Contact forces on a line: energy bounds for AAAABC with masses 2 : 3 : 1

Particles on a continuous line, at zero total momentum, have H = Σpᵢ²/2mᵢ − Σgᵢⱼ δ(xᵢ − xⱼ), with ħ = 1, masses m_A = 2, m_B = 3 and m_C = 1, and couplings g_AA = 1, g_AB = 1, g_AC = 1 and g_BC = 4. Like particles are bosons. Bound the bottom E of the spectrum of AAAABC, and test its stability.

Bounds given as decimals are rounded outwards (lower ones down, upper ones up), and decimal values of ε down. Percentages come from the printed numbers.

Pairs. If the kinetic energy is shared out as Σaᵢⱼpᵢⱼ², with pᵢⱼ conjugate to xᵢ − xⱼ, each attractive pair contributes at least −g²/4a. With μ the reduced mass, the naive a = 1/(10μ) drops the pairs' overall motion, and Hall and Post's a = (mᵢ + mⱼ)/(2μΣm) does not. Their optimized version also mixes spectators' momenta into each pᵢⱼ (particles are numbered alphabetically). Percentages are gaps to the best upper bound, relative to its size.
The attractive pairs AA, AB, AC and BC get a = (1/10, 1/12, 3/20, 2/15) and E ≥ 6 × (−5/2) + 4 × (−3) + 4 × (−5/3) − 30 = −191/3 (157%), or a = (1/6, 25/144, 3/16, 2/9) and E ≥ 6 × (−3/2) + 4 × (−36/25) + 4 × (−4/3) − 18 = −2857/75 (54%). With p₁₂ = (p₁ − p₂)/2, p₁₅ = (p₁ − p₅)/2 − (1/8)(p₂ + p₃ + p₄) − (1/4)p₆, p₁₆ = (p₁ − p₆)/2 + (1/32)(p₂ + p₃ + p₄) − (1/16)p₅ and p₅₆ = (p₅ − p₆)/2 + (1/5)(p₁ + p₂ + p₃ + p₄), the shares can be a = (0.16125, 0.13711, 0.16013, 0.50978), rounded down, and E ≥ −30.69 (24%).

Orderings. Cut space into the orderings of the particles, and split each contact's g into shares y and y′ for the two orderings that meet there. In one ordering, give the particles numbers u that step up by y from left to right. Completing the squares |∂ᵢΨ + 2mᵢuᵢΨ|², with Σmu shifted to 0, absorbs those shares and leaves the energy ε = −2[Σmu² − (Σmu)²/Σm], so E ≥ min ε. One choice is y = g/2. Another is Barta's, 2mᵢuᵢ = −∂ᵢ ln ψ for ψ = exp(−Σκᵢⱼ|xᵢ − xⱼ|) with κ = μg, and then ε is ψ's local energy. Mirror images are counted together.
Here κ = 1 (AA), 6/5 (AB), 2/3 (AC) and 3 (BC).
ordering | ε for y = g/2 | 2mu from ψ | its ε
AAAABC | −82/3 | −73/15, −43/15, −13/15, 17/15, 9/5, 17/3 | −627/25
AAAACB | −154/3 | −73/15, −43/15, −13/15, 17/15, −1/3, 39/5 | −467/25
AAABAC | −43/3 | −73/15, −43/15, −13/15, −3/5, 53/15, 17/3 | −137/5
AAABCA | −281/6 | −73/15, −43/15, −13/15, −3/5, 13/3, 73/15 | −353/15
AAACAB | −61/3 | −73/15, −43/15, −13/15, −5/3, 37/15, 39/5 | −1591/75
AAACBA | −353/6 | −73/15, −43/15, −13/15, −5/3, 27/5, 73/15 | −61/3
AABAAC | −113/8 | −73/15, −43/15, −3, 23/15, 53/15, 17/3 | −731/25
AABACA | −49/3 | −73/15, −43/15, −3, 23/15, 13/3, 73/15 | −1903/75
AABCAA | −172/3 | −73/15, −43/15, −3, 3, 43/15, 73/15 | −21.96
AACAAB | −161/8 | −73/15, −43/15, −3, 7/15, 37/15, 39/5 | −24.20
AACABA | −55/3 | −73/15, −43/15, −3, 7/15, 27/5, 73/15 | −1049/45
ABAAAC | −89/6 | −73/15, −27/5, −7/15, 23/15, 53/15, 17/3 | −153/5
ABAACA | −137/8 | −73/15, −27/5, −7/15, 23/15, 13/3, 73/15 | −401/15
ACAAAB | −113/6 | −73/15, −13/3, −23/15, 7/15, 37/15, 39/5 | −2071/75
BAAAAC | −395/24 | −39/5, −37/15, −7/15, 23/15, 53/15, 17/3 | −787/25
Halving is limited by AAACBA, where u = (0, 1/2, 1, 3/2, 7/2, 4) and E ≥ −2[147/2 − 23²/12] = −353/6 (138%). Barta's choice is limited by BAAAAC, and gives E ≥ −787/25 (27%).

Best shares. Maximizing min ε, with y + y′ ≥ g at each contact, is a convex problem, whose solution is rounded here. The last column compares its multipliers with the orderings' probabilities in the best one-term trial state, each rounded so that they add up to 1.
ordering | y | ε | probability
AAAABC | 0.5, 0.5, 0.5, 0.189, 2.269 | −24.83 | 0.097 / 0.099
AAAACB | 0.5, 0.5, 0.5, −0.354, 1.731 | −24.81 | 0.056 / 0.063
AAABAC | 0.5, 0.5, 0.27, 0.811, 1.747 | −24.81 | 0.090 / 0.088
AAABCA | 0.5, 0.5, 0.208, 2.137, −0.747 | −24.81 | 0.088 / 0.089
AAACAB | 0.5, 0.5, −0.351, 1.354, 0.73 | −24.82 | 0.045 / 0.050
AAACBA | 0.5, 0.5, −0.501, 1.863, 0.27 | −24.82 | 0.073 / 0.081
AABAAC | 0.5, 0.346, 0.73, 0.5, 1.645 | −24.82 | 0.080 / 0.073
AABACA | 0.5, 0.289, 0.792, 1.629, −0.645 | −24.82 | 0.076 / 0.074
AABCAA | 0.5, 0.238, 2, −0.629, 0.5 | −24.82 | 0.082 / 0.082
AACAAB | 0.5, −0.387, 1.351, 0.5, 0.679 | −24.82 | 0.040 / 0.041
AACABA | 0.5, −0.511, 1.501, 0.762, 0.321 | −24.81 | 0.064 / 0.067
ABAAAC | 0.416, 0.654, 0.5, 0.5, 1.551 | −24.82 | 0.066 / 0.059
ABAACA | 0.364, 0.711, 0.5, 1.511, −0.551 | −24.82 | 0.060 / 0.060
ACAAAB | −0.45, 1.387, 0.5, 0.5, 0.636 | −24.82 | 0.039 / 0.037
BAAAAC | 0.584, 0.5, 0.5, 0.5, 1.45 | −24.82 | 0.044 / 0.037
So E ≥ −24.83, and with six decimals in y, E ≥ −24.813 (0.34%, 0.1 s).

Upper bounds. The state exp(−Σ c × gap between neighbours) is continuous if each rate c depends only on the two groups that the gap separates, and an ordering then has weight Π1/c, as does its mirror image.
Barta's ψ has c = 73/15 (A|AAABC), 39/5 (B|AAAAC), 17/3 (C|AAAAB), 116/15 (AA|AABC), 154/15 (AB|AAAC), 46/5 (AC|AAAB), 112/15 (BC|AAAA), 43/5 (AAA|ABC) and 161/15 (AAB|AAC), and the weighted mean of its unrounded ε gives E ≤ −24.55. Rates (5.1, 8.2, 5.2, 8.1, 10, 9, 8, 9.1, 11) give −24.592, and a sum of six such terms gives −24.730 (9.1 s).

Result. The same method bounds the fragments, whose energies are the break-up thresholds. For the whole cluster, −24.813 ≤ E ≤ −24.730. The thresholds obey E(AAABC) ≥ −16.851, E(AABC) + E(AA) ≥ −11.878, E(AAAA) + E(BC) ≥ −11.000 and E(AAAAB) ≥ −10.797, and the rest are no lower than the last, so AAAABC is stable by at least 7.8.